A sum of squares for two coupled anharmonic coordinates

(a) A particle in two dimensions has H = −∇² + V with V = x⁴ + x²y²/4 + 9y⁴ + y² (ħ²/2m = 1). E₀ is its lowest energy. Enclose E₀ between a sum of squares and a Gaussian.
(b) As in (a), with V = x⁴ + 2x²y² + 9y⁴ + y².
(c) As in (a), with V = x⁴ + 9x²y² + 9y⁴ + y².

Bounds are rounded outwards (lower ones down, upper ones up). Gaps and percentages come from the rounded numbers as printed.

(a) For any real vector field W, H = ΣAᵢ†Aᵢ + U with Aᵢ = ∂ᵢ + Wᵢ and U = V + div W − |W|². So E₀ ≥ min U.

W = (x, y) has div W = 2 and |W|² = x² + y², so
  U = x⁴ + x²y²/4 + 9y⁴ − x² + 2
    = (x² + y²/8 − 1/2)² + (575/64)(y² + 4/575)² + 1006/575
and E₀ ≥ 1006/575 > 1.749.

W = (x, 2y) has div W = 3 and |W|² = x² + 4y², so
  U = x⁴ + x²y²/4 + 9y⁴ − x² − 3y² + 3
    = (x² + y²/8 − 1/2)² + (575/64)(y² − 4/25)² + 63/25
and E₀ ≥ 63/25 = 2.52.

Upper bound. Let ψ² be Gaussian with variances (α, β) and mean 0, so that its kinetic energy is 1/(4α) + 1/(4β). Here ⟨V⟩ = 3α² + αβ/4 + 27β² + β. With α = 1/3 and β = 1/6, E₀ ≤ (3/4 + 3/2) + (1/3 + 1/72 + 3/4 + 1/6) = 253/72 < 3.514.

So 2.520 ≤ E₀ ≤ 3.514, a gap of 29% of the zero-point energy. Numerically (uncertified) E₀ ≈ 3.4513. On the same scale the lower bounds 1.749 and 2.520 miss it by 49% and 27%, and the upper by 1.8%.

(b) W = (x, y) has div W = 2 and |W|² = x² + y², so
  U = x⁴ + 2x²y² + 9y⁴ − x² + 2
    = (x² + y² − 1/2)² + 8(y² + 1/16)² + 55/32
and E₀ ≥ 55/32 > 1.718.

W = (x, 5y/2) has div W = 7/2 and |W|² = x² + 25y²/4, so
  U = x⁴ + 2x²y² + 9y⁴ − x² − 21y²/4 + 7/2
    = (x² + y² − 1/2)² + 8(y² − 17/64)² + 1375/512
and E₀ ≥ 1375/512 > 2.685.

Upper bound. Here ⟨V⟩ = 3α² + 2αβ + 27β² + β. With α = 1/3 and β = 1/6, E₀ ≤ (3/4 + 3/2) + (1/3 + 1/9 + 3/4 + 1/6) = 65/18 < 3.612.

So 2.685 ≤ E₀ ≤ 3.612, a gap of 26% of the zero-point energy. Numerically (uncertified) E₀ ≈ 3.5502. On the same scale the lower bounds 1.718 and 2.685 miss it by 52% and 24%, and the upper by 1.7%.

(c) W = (x, y) has div W = 2 and |W|² = x² + y², so
  U = x⁴ + 9x²y² + 9y⁴ − x² + 2
    = (x² + 2y² − 1/2)² + 5y⁴ + 5x²y² + 2y² + 7/4
and E₀ ≥ 7/4 = 1.75.

W = (5x/4, 5y/2) has div W = 15/4 and |W|² = 25x²/16 + 25y²/4, so
  U = x⁴ + 9x²y² + 9y⁴ − 25x²/16 − 21y²/4 + 15/4
    = (x² + 5y²/2 − 25/32)² + (11/4)(y² − 43/176)² + 4x²y² + 8379/2816
and E₀ ≥ 8379/2816 > 2.975.

Upper bound. Here ⟨V⟩ = 3α² + 9αβ + 27β² + β. With α = 3/10 and β = 3/20, E₀ ≤ (5/6 + 5/3) + (27/100 + 81/200 + 243/400 + 3/20) = 1573/400 < 3.933.

So 2.975 ≤ E₀ ≤ 3.933, a gap of 25% of the zero-point energy. Numerically (uncertified) E₀ ≈ 3.8750. On the same scale the lower bounds 1.750 and 2.975 miss it by 55% and 23%, and the upper by 1.5%.